Hydrogen in a spherical cavity: Temple and Lehmann bounds

In atomic units, H = −½∇² − 1/r acts in the 3D continuum region r < 5, with ψ = 0 at r = 5. Enclose E, the lowest level with ℓ = 1. Levels are counted within that sector.

Bounds, including intermediate ones, are rounded outwards (lower ones down, upper ones up). Gaps and percentages come from the printed numbers.

If E < ρ ≤ E₂, the second level, then (H − E)(H − ρ) ≥ 0. That gives Temple's E ≥ ⟨H⟩ − variance/(ρ − ⟨H⟩) whenever ⟨H⟩ < ρ. Removing the wall at r = 5 lowers every level, to the Coulomb level n = 1 + 2 = 3, so E₂ ≥ −1²/(2·3²) ≥ −0.05556. A share 0.32 of the kinetic energy holds −1/r above its level n = 2, −0.125/0.32. The other 0.68 sees the empty cavity, whose second level exceeds 1.193, so E₂ ≥ 0.68·1.193 − 0.125/0.32 ≥ 0.4206. The tangent 1/r ≤ (27/32)/r² + 8/27 turns the empty cavity's Bessel order 3/2 into 3/4. That function's second positive zero exceeds 6.652, so E₂ ≥ 6.652²/50 − 8/27 ≥ 0.5886. Rounding down, take ρ = 0.58.

Put r = 5x and write the radial function as r f(x). On 0 < x < 1,
  Hf = [−x f″ − 4f′ − 10f]/(50x).
The measure is x⁴ dx, and f needs f(1) = 0. The first three basis functions are
  f₁ = 1 − x,  Hf₁ = −(3/25)/x + 1/5
  f₂ = x − x²,  Hf₂ = −(2/25)/x + (1/5)x
  f₃ = x² − x³,  Hf₃ = −1/5 + (4/25)x + (1/5)x²
i, j | ⟨fᵢ, fⱼ⟩ | ⟨fᵢ, Hfⱼ⟩ | ⟨Hfᵢ, Hfⱼ⟩
1, 1 | 1/105 | 1/1500 | 1/1250
1, 2 | 1/168 | 2/2625 | 2/1875
2, 2 | 1/252 | 19/21000 | 19/13125
1, 3 | 1/252 | 1/1400 | 317/262500
2, 3 | 1/360 | 11/12600 | 881/525000
3, 3 | 1/495 | 11/12600 | 79/39375

Alone, f₁ has ⟨H⟩ = 7/100 ≈ 0.0700 and variance 0.07910. Subtracting 0.07910/0.51 ≈ 0.1551 gives E ≥ −0.086.
The 2×2 secular equation 625ε² − 580ε + 6 = 0 has roots 0.010463 and 0.91754 (rounded up), so E ≤ 0.010463. Lehmann's vector, which maximizes the Temple bound, is near
  f = 3f₁ − 2f₂ = 3 − 5x + 2x²,
  Hf = −(1/5)/x + 3/5 − (2/5)x,
with ⟨H⟩ = 3/190 ≈ 0.0158 and variance 0.006066. Subtracting 0.006066/0.5642 ≈ 0.0108 gives E ≥ 0.0050.
The 3×3 secular equation 2500ε³ − 7875ε² + 4380ε − 33 = 0 has roots 0.0076390, 0.71060 and 2.4318 (rounded up), so E ≤ 0.0076390. Lehmann's vector is near
  f = 21f₁ − 27f₂ + 10f₃ = 21 − 48x + 37x² − 10x³,
  Hf = −(9/25)/x + 11/5 − (19/5)x + 2x²,
with ⟨H⟩ = 3773/493100 ≈ 0.0076516 and variance 1.913e-4. Subtracting 1.913e-4/0.5723 ≈ 0.0003343 gives E ≥ 0.007317.

More polynomials close the gap, which is given relative to Δ = E₂ − E ≈ 0.700:
functions | Ritz upper | Temple with Ritz's vector | Lehmann lower | gap/Δ | seconds
1 | 0.08 | −0.09 | −0.09 | 0.24 | 0.002
2 | 0.0105 | −0.0049 | 0.0052 | 0.0076 | 0.002
3 | 0.00764 | 0.00710 | 0.00735 | 4.1e-4 | 0.003
4 | 0.0075942 | 0.0075887 | 0.0075915 | 3.9e-6 | 0.004
6 | 0.007593920469 | 0.007593920432 | 0.007593920451 | 2.6e-11 | 0.006

The lower bound that each floor gives, with three functions (the last is min Hψ/ψ for a polynomial with one node):
floor | ρ | Lehmann
free atom | −0.05556 | no bound
shared kinetic energy | 0.4206 | 0.007226
inverse-square tangent | 0.5886 | 0.007355
local energy | 0.707 | 0.007421
At ρ = 0.58, raising the lower bound from 0.00735 to 0.007593920451 closes 84% of the 3-function gap.

Local-energy bounds on the same level as the outer wall moves:
outer wall's r | lower | upper
3.5 | 0.27119 | 0.27120
4.5 | 0.06186 | 0.06187
5 | 0.00759 | 0.00760
6.5 | −0.07409 | −0.07408
The level crosses zero between r = 5 and 6.5.